Where Temple's bound loses for ¹A₁, ³B₂ and ¹B₂ in BeHe₂⁶⁺ (isosceles triangle with apex angle 120°, R = 0.6 bohr)

Two electrons move in the continuum around fixed nuclei: He(1) and He(2) are each a distance R from Be, at an angle of 120°, where R = 0.6. In atomic units Ĥ = h₁ + h₂ + 1/r₁₂, with h = −∇²/2 − 2/r_He(1) − 4/r_Be − 2/r_He(2). Energies omit the nuclear repulsion, 2·8/0.6 + 4/1.0392 ≈ 30.516. The point group is C2v, with He(1) at (0, 0.52, −0.15), Be at (0, 0, 0.15) and He(2) at (0, −0.52, −0.15). In each of the sectors ¹A₁ (totally symmetric), ³B₂ (transforming like y) and ¹B₂, the levels are E₀ ≤ E₁ ≤ …, with each multiplet counted once. How is a trial function's residual spread over kinetic energy, and what does weighting it gain?

Bounds are rounded outwards (lower ones and ρ down, upper ones up), and gaps and percentages come from the printed numbers. Gaps, w and w·m are rounded up, and shares of ‖r‖² down.

Certified lower bounds on the levels of h include −14.753 (1a₁), −8.166 (1b₂), −7.101 (2a₁), −5.440 (3a₁), −3.682 (2b₂) and −3.444 (3b₂). Their sums bound the levels of Ĥ, as the repulsion is positive. Bazley's projection, 1/r₁₂ ≥ (Q r₁₂ Q)⁻¹ with Q spanned by the pairs of 40 orbitals, restores part of it:

sector | some low configurations without repulsion | Bazley's E₀ ≥ | Bazley's E₁ ≥
¹A₁ | (1a₁)² −29.506, 1a₁ 2a₁ −21.854, 1a₁ 3a₁ −20.193 | −27.249 | −20.307
³B₂ | 1a₁ 1b₂ −22.919, 1a₁ 2b₂ −18.435, 1a₁ 3b₂ −18.197 | −21.653 | −17.617
¹B₂ | 1a₁ 1b₂ −22.919, 1a₁ 2b₂ −18.435, 1a₁ 3b₂ −18.197 | −21.326 | −17.606

For a normalized ψ of K symmetrized correlated Gaussians, λ = ⟨Ĥ⟩ is an upper bound and r = (Ĥ − λ)ψ is the residual. If λ < ρ ≤ E₁, then (Ĥ − E₀)(Ĥ − ρ) ≥ 0, which gives Temple's E₀ ≥ λ − ‖r‖²/(ρ − λ). Even with half its kinetic energy, h is certified to stay above −24. So with T the electrons' kinetic energy and any s > 0, Ĥ + c ≥ (T + s)/2 for c = 48 + s/2. Dividing the product by Ĥ + c discounts the residual's short wavelengths, and gives the weighted bound E₀ ≥ λ − μ(ρ + c)/(ρ − λ) for a certified μ ≥ 2⟨r|(T + s)⁻¹|r⟩. Both norms are rounded up far enough to cover the rounding of λ.

Both norms come from m(t) = ⟨r|exp(−tT)|r⟩, in which kinetic energies above about 1/t are damped: ‖r‖² = m(0), and μ must be at least 2∫exp(−st)m(t)dt over t > 0. That integrand is convex, so trapezoids overestimate it, and any μ ≥ Σ w·m will do. The weight w is exp(−st) times the lengths of the intervals beside t, with 2/s for the unbounded one. Each sector's first table has m for several bases, and that sum for the largest, all rounded up. Its second compares some smaller bases' gaps with their error, estimated by the height δ of their λ above the best one.

¹A₁ has ρ = −20.307, s = 10 and c = 53:

t | m, K = 16 | m, K = 64 | m, K = 256 | w | w·m
0 | 24.9 | 4.13 | 0.946 | 2.00×10⁻⁷ | 1.90×10⁻⁷
2×10⁻⁷ | not computed | not computed | 0.0500 | 1.00×10⁻⁶ | 5.00×10⁻⁸
1×10⁻⁶ | not computed | not computed | 0.0109 | 4.80×10⁻⁶ | 5.24×10⁻⁸
5×10⁻⁶ | not computed | 0.465 | 0.00338 | 1.90×10⁻⁵ | 6.43×10⁻⁸
2×10⁻⁵ | 8.92 | 0.191 | 0.00149 | 9.50×10⁻⁵ | 1.42×10⁻⁷
0.0001 | 3.63 | 0.0449 | 0.000537 | 0.000480 | 2.58×10⁻⁷
0.0005 | 1.47 | 0.0130 | 0.000182 | 0.00190 | 3.46×10⁻⁷
0.002 | 0.448 | 0.00467 | 6.14×10⁻⁵ | 0.00932 | 5.73×10⁻⁷
0.01 | 0.0801 | 0.000982 | 1.18×10⁻⁵ | 0.0435 | 5.14×10⁻⁷
0.05 | 0.00934 | 8.91×10⁻⁵ | 1.18×10⁻⁶ | 0.116 | 1.37×10⁻⁷
0.2 | 0.00146 | 8.78×10⁻⁶ | 1.05×10⁻⁷ | 0.0474 | 4.98×10⁻⁹

The sum is at most 2.34×10⁻⁶. With μ = 2.34×10⁻⁶ and λ = −27.0747877 the gap is 2.34×10⁻⁶·32.693/6.7677877 ≤ 0.0000114, against Temple's 0.946/6.7677877 ≤ 0.140. So E₀ ∈ [−27.0747991, −27.0747877].

K | λ | δ | ‖r‖² | μ | Temple gap/δ | weighted gap/δ
4 | −26.950 | 0.125 | 85.5 | 0.265 | 103 | 10
8 | −27.041 | 0.0338 | 59.2 | 0.0818 | 260 | 12
16 | −27.0688 | 0.00599 | 24.9 | 0.0147 | 615 | 12
32 | −27.07406 | 0.000728 | 12.2 | 0.00199 | 2476 | 13
64 | −27.074721 | 6.67×10⁻⁵ | 4.13 | 0.000191 | 9149 | 14

³B₂ has ρ = −17.617, s = 10 and c = 53:

t | m, K = 16 | m, K = 64 | m, K = 256 | w | w·m
0 | 20.4 | 4.17 | 0.760 | 1.00×10⁻⁶ | 7.60×10⁻⁷
1×10⁻⁶ | not computed | not computed | 0.0192 | 5.00×10⁻⁶ | 9.60×10⁻⁸
5×10⁻⁶ | not computed | 0.605 | 0.00575 | 1.90×10⁻⁵ | 1.10×10⁻⁷
2×10⁻⁵ | not computed | 0.218 | 0.00241 | 9.50×10⁻⁵ | 2.29×10⁻⁷
0.0001 | 4.11 | 0.0829 | 0.00104 | 0.000480 | 5.00×10⁻⁷
0.0005 | 1.41 | 0.0253 | 0.000460 | 0.00190 | 8.74×10⁻⁷
0.002 | 0.562 | 0.00834 | 0.000190 | 0.00932 | 1.78×10⁻⁶
0.01 | 0.142 | 0.00205 | 4.41×10⁻⁵ | 0.0435 | 1.92×10⁻⁶
0.05 | 0.0167 | 0.000226 | 5.22×10⁻⁶ | 0.116 | 6.06×10⁻⁷
0.2 | 0.00144 | 2.52×10⁻⁵ | 4.46×10⁻⁷ | 0.0474 | 2.12×10⁻⁸

The sum is at most 6.90×10⁻⁶. With μ = 6.90×10⁻⁶ and λ = −21.6262016 the gap is 6.90×10⁻⁶·35.383/4.0092016 ≤ 0.0000609, against Temple's 0.760/4.0092016 ≤ 0.190. So E₀ ∈ [−21.6262625, −21.6262016].

K | λ | δ | ‖r‖² | μ | Temple gap/δ | weighted gap/δ
2 | −21.020 | 0.606 | 83.8 | 0.952 | 41 | 16
4 | −21.457 | 0.169 | 60.1 | 0.316 | 93 | 17
8 | −21.576 | 0.0502 | 34.6 | 0.0955 | 174 | 17
32 | −21.6249 | 0.00130 | 8.63 | 0.00315 | 1656 | 21
64 | −21.62607 | 0.000132 | 4.17 | 0.000336 | 7880 | 22

¹B₂ has ρ = −17.606, s = 10 and c = 53:

t | m, K = 16 | m, K = 64 | m, K = 256 | w | w·m
0 | 21.1 | 3.93 | 0.888 | 1.00×10⁻⁶ | 8.88×10⁻⁷
1×10⁻⁶ | not computed | not computed | 0.0360 | 5.00×10⁻⁶ | 1.80×10⁻⁷
5×10⁻⁶ | not computed | 0.691 | 0.0110 | 1.90×10⁻⁵ | 2.09×10⁻⁷
2×10⁻⁵ | not computed | 0.330 | 0.00348 | 9.50×10⁻⁵ | 3.31×10⁻⁷
0.0001 | 4.28 | 0.115 | 0.00132 | 0.000480 | 6.34×10⁻⁷
0.0005 | 1.64 | 0.0328 | 0.000531 | 0.00190 | 1.01×10⁻⁶
0.002 | 0.672 | 0.0107 | 0.000220 | 0.00932 | 2.06×10⁻⁶
0.01 | 0.169 | 0.00248 | 5.62×10⁻⁵ | 0.0435 | 2.45×10⁻⁶
0.05 | 0.0218 | 0.000285 | 6.54×10⁻⁶ | 0.116 | 7.59×10⁻⁷
0.2 | 0.00204 | 2.32×10⁻⁵ | 5.29×10⁻⁷ | 0.0474 | 2.51×10⁻⁸

The sum is at most 8.55×10⁻⁶. With μ = 8.55×10⁻⁶ and λ = −21.2303025 the gap is 8.55×10⁻⁶·35.394/3.6243025 ≤ 0.0000835, against Temple's 0.888/3.6243025 ≤ 0.246. So E₀ ∈ [−21.2303860, −21.2303025].

K | λ | δ | ‖r‖² | μ | Temple gap/δ | weighted gap/δ
4 | −21.052 | 0.178 | 62.4 | 0.330 | 102 | 19
8 | −21.178 | 0.0523 | 36.4 | 0.102 | 195 | 19
16 | −21.219 | 0.0113 | 21.1 | 0.0235 | 517 | 20
32 | −21.2287 | 0.00160 | 10.2 | 0.00377 | 1760 | 23
64 | −21.23013 | 0.000173 | 3.93 | 0.000423 | 6268 | 24

At most 2.72 m(t) of ‖r‖² can lie at kinetic energies T < 1/t, so the rest lies higher. That share is shown for the largest basis, using a lower bound on its ‖r‖². The table also gives the factors by which the error and the two norms fall as K grows, and the enclosure's width relative to the ionization energy (the ion's ground energy, from a separate trial function, less this level's upper bound: −14.748 + 27.074 = 12.326 for ¹A₁, −14.748 + 21.626 = 6.878 for ³B₂, −14.748 + 21.230 = 6.482 for ¹B₂).

sector | share of ‖r‖² | K | δ falls by | μ by | ‖r‖² by | width | seconds for the largest basis
¹A₁ | 1 − 2.72·0.0500/0.943 ≥ 85% at T > 5000000 | 16 → 64 | 90 | 77 | 6.0 | 0.000092% | 51
³B₂ | 1 − 2.72·0.0192/0.758 ≥ 93% at T > 1000000 | 8 → 64 | 380 | 284 | 8.3 | 0.00089% | 50
¹B₂ | 1 − 2.72·0.0360/0.886 ≥ 88% at T > 1000000 | 16 → 64 | 65 | 56 | 5.4 | 0.0013% | 49